Ising model on the star lattice, with J₁, J₂, J₃ and J₄

The infinite star lattice has sites (0,−5), (−5,0), (5,0), (3,1), (1,3), (0,5), repeated with periods (4,4) and (−4,8), with metric R² = x² + xy + y². Each site has a spin σ = ±1, and H = Σ J σᵢσⱼ, counting each pair once, with couplings labelled by symmetry class.

class | R² | example | pairs per site
1 | 3 | (5,0) to (3,1) | 1
2 | 4 | (3,1) to (1,3) | 1/2
3 | 13 | (5,0) to (1,3) | 2
4 | 25 | (5,0) to (0,5) | 1

Bound the ground-state energy per site, E₀, for (J₁, J₂, J₃, J₄) = (3, 2, −1, 1), (4, 1, 2, −1), (4, −1, 1, −1), (3, −1, −2, −1) and (20, −19, −10, −4).

With spatial averages C = ⟨σᵢσⱼ⟩, the energy per site is E = J₁C₁ + (1/2)J₂C₂ + 2J₃C₃ + J₄C₄. An inequality that holds in every state of a small cluster can be averaged over all the cluster's symmetry images. That makes it a linear constraint on these moments in any configuration, periodic or not. Below, a, b, c, … are the values on a cluster's sites, in order, and brackets give the classes of their pairs. Each step adds a constraint that the last optimum violates, and minimizes E again. The steps were picked from a wider search, with the final certificate known.

For (3, 2, −1, 1), E = 3C₁ + C₂ − 2C₃ + C₄. Term by term, E ≥ −7 at the moments (C₁, C₂, C₃, C₄) = (−1, −1, 1, −1).
On the triangle a (4,−1), b (5,0), c (1,3) [ab in class 1; ac, bc in 3], ⟨(a+b−c)²⟩ = 3 + 2C₁ − 4C₃ ≥ 1, as the sum is odd, so L₁ = 1 + C₁ − 2C₃ ≥ 0. It was −2 at the last optimum; now linear programming gives E ≥ −5 at (−1, −1, 0, −1).
On the triangle a (5,0), b (3,1), c (0,5) [ab in 1; bc in 3; ac in 4], (a+b+c)² ≥ 1 gives L₂ = 1 + C₁ + C₃ + C₄ ≥ 0. It was −1; now E ≥ −4 at (−1, −1, 0, 0).
On (5,0), (3,1), (1,3) [ab in 1; bc in 2; ac in 3], (a+b+c)² ≥ 1 gives L₃ = 1 + C₁ + C₂ + C₃ ≥ 0. It was −1; now E ≥ −11/3 at (−1/3, −1, 1/3, −1).
The certificate is E + 11/3 = (5/3)L₁ + L₂ + (1/3)L₃ + (2/3)(1 + C₂), in which no term is negative. From above, a search of periodic cells suggests σ = −1 only at (3,−4), (−1,−3), (4,−1), (5,0), (−4,1), (1,3), (−3,4), (7,5), (0,7), with periods (12,0), (0,12) (18-site cell). Per cell 12 of 18, 9 of 9, 12 of 36 and 18 of 18 pairs are antiparallel, which matches the optimum, so E₀ = −11/3.
Relative to the ordering energy (a uniformly random configuration’s energy minus this one’s), 11/3, the gap went 91%, 36%, 9.1%, 0, and dropping one constraint reopens it to 91% (L₁), 9.1% (L₂) or 9.1% (L₃). For general couplings the multipliers are (J₁ − 2J₃)/3 on L₁, J₄ on L₂, (2J₁ + 2J₃ − 3J₄)/3 on L₃ and (3J₂ + 6J₄ − 4J₁ − 4J₃)/6 on (1 + C₂). Varying J₄ alone, the proof holds for 1/3 ≤ J₄ ≤ 4/3.

For (4, 1, 2, −1), E = 4C₁ + (1/2)C₂ + 4C₃ − C₄. With L₁ to L₃, E ≥ −17/2 at (−1, 1, −1, 1).
On the sites of L₁, (a+b+c)² ≥ 1 gives L₄ = 1 + C₁ + 2C₃ ≥ 0. It was −2; now E ≥ −5 at (−1, 0, 0, 1).
On (4,−1), (5,0), (3,1) [all pairs in class 1], (a+b+c)² ≥ 1 gives L₅ = 1 + 3C₁ ≥ 0. It was −2; now E ≥ −23/6 at (−1/3, −1/3, −1/3, 1).
The certificate is E + 23/6 = (1/2)L₃ + (7/4)L₄ + (7/12)L₅ + (1 − C₄). Take σ = −1 only where x + y ≡ 0, 3, 5 mod 8 (12-site cell). Per cell 8 of 12, 4 of 6, 16 of 24 and 0 of 12 pairs are antiparallel, which matches the optimum, so E₀ = −23/6.
Relative to the ordering energy, 23/6, the gap went 122%, 30%, 0, and dropping one constraint reopens it to 8.7% (L₃), 61% (L₄) or 30% (L₅). The simpler choice of σ = +1 only where x ≡ 0 mod 2 (6-site cell) has moments (−1/3, 1, −1/3, −1/3), so the certificate's nonzero terms are L₃ = 4/3 and 1 − C₄ = 4/3, and it lies (1/2)·(4/3) + 4/3 = 2 above the lower bound.

For (4, −1, 1, −1), E = 4C₁ − (1/2)C₂ + 2C₃ − C₄. With L₁ to L₅, E ≥ −7/2 at (−1/3, 1, −1/3, 1).
The certificate is E + 7/2 = L₄ + L₅ + (1/2)(1 − C₂) + (1 − C₄). Take σ = −1 only where x ≡ 0, 5, 7 mod 12 (18-site cell). Per cell 12 of 18, 0 of 9, 24 of 36 and 0 of 18 pairs are antiparallel, which matches the optimum, so E₀ = −7/2.
Relative to the ordering energy, 7/2, dropping one constraint reopens the gap to 38% (L₄) or 57% (L₅). For general couplings the multipliers are J₃ on L₄, (J₁ − J₃)/3 on L₅, −J₂/2 on (1 − C₂) and −J₄ on (1 − C₄). Varying J₃ alone, the proof holds for 0 ≤ J₃ ≤ 4.

For (3, −1, −2, −1), E = 3C₁ − (1/2)C₂ − 4C₃ − C₄. With L₁ to L₅, E ≥ −23/6 at (−1/3, 1, 1/3, 1).
On the sites of L₂, (a+b−c)² ≥ 1 gives L₆ = 1 + C₁ − C₃ − C₄ ≥ 0. It was −2/3; now E ≥ −19/6 at (−1/3, 1, 1/3, 1/3).
On the sites of L₃, (a+b−c)² ≥ 1 gives L₇ = 1 + C₁ − C₂ − C₃ ≥ 0. It was −2/3; now E ≥ −17/6 at (−1/3, 1/3, 1/3, 1/3).
On a (3,−4), b (−1,−3), c (4,−3), d (4,−1), e (5,0), f (3,1), g (−4,3), k (1,3), l (−1,4), add these lines, whose means follow the arrows:
  4df + 3(de + ef) + 2(ac + kl) → 14C₁
  −2(cd + fk) → −4C₂
  −(ab + gl) − 2(ad + cf + dk + fl) − 3(ce + ek) → −16C₃
  −(bc + gk) − 2(af + dl) → −6C₄
  ck − bg → 0, in a further class 5, with R² = 27
  bd + fg − (ak + cl) → 0, in a further class 7, with R² = 39
Over 2⁹ states the least sum is −12, so L₈ = 6 + 7C₁ − 2C₂ − 8C₃ − 3C₄ ≥ 0. It was −2/3; now E ≥ −8/3 at (−1/3, 0, 1/3, 1/3).
The certificate is E + 8/3 = (7/8)L₁ + (1/24)L₅ + (1/4)L₆ + (1/4)L₈. Take σ = −1 only at (5,0), (7,0), (19,0), (3,1), (8,1), (15,1), (1,3), (0,5), (0,7), (1,8), (1,15), (0,19), with periods (4,4), (24,−24) (24-site cell). Per cell 16 of 24, 6 of 12, 16 of 48 and 8 of 24 pairs are antiparallel, which matches the optimum, so E₀ = −8/3.
Relative to the ordering energy, 8/3, the gap went 44%, 19%, 6.3%, 0, and dropping one constraint reopens it to 40% (L₁), 2.1% (L₅), 6.3% (L₆) or 6.3% (L₈). As C₄ = 1/3 + (1/2)L₁ + (1/6)L₅ − L₆, any configuration within ε of E₀ has 1/3 − 4ε ≤ C₄ ≤ 1/3 + 4ε.

For (20, −19, −10, −4), E = 20C₁ − (19/2)C₂ − 20C₃ − 4C₄. With L₁ to L₈, E ≥ −305/18 at (−1/3, 1/3, 1/3, 1/9).
On a (3,−4), b (4,−3), c (−3,−1), d (4,−1), e (5,0), f (−4,1), g (3,1), k (1,3), l (−1,4), add:
  6(de + dg + eg) + 3(ab + kl) → 24C₁
  −5(bd + gk) → −10C₂
  −3(ad + gl) − 5(bg + dk) − 6(be + ek) → −28C₃
  −3(ag + dl) → −6C₄
  2bk − (ac + fl) → 0, in class 5
  af + cl − (ak + bl) → 0, in class 7
Over 2⁹ states the least sum is −20, so L₉ = 10 + 12C₁ − 5C₂ − 14C₃ − 3C₄ ≥ 0. It was −2/3; now E ≥ −295/18 at (−1/3, 5/9, 1/9, 5/9).
The certificate is E + 295/18 = (13/18)L₅ + (3/4)L₆ + (49/12)L₇ + (13/12)L₉. Take σ = −1 only where x + y ≡ 0, 1, 3, 5, 7, 8, 11, 16, 21 mod 24 (36-site cell). Per cell 24 of 36, 4 of 18, 32 of 72 and 8 of 36 pairs are antiparallel, which matches the optimum, so E₀ = −295/18.
Relative to the ordering energy, 295/18, the gap went 3.4%, 0, and dropping one constraint reopens it to 5.4% (L₅), 9.0% (L₇) or 3.4% (L₉). Dropping just L₆ costs nothing. As C₂ = 5/9 + (1/9)L₅ − (1/2)L₆ − (11/6)L₇ + (1/6)L₉, any configuration within ε of E₀ has 5/9 − (2/3)ε ≤ C₂ ≤ 5/9 + (2/13)ε.

The searches whose results were kept took 0.8 s.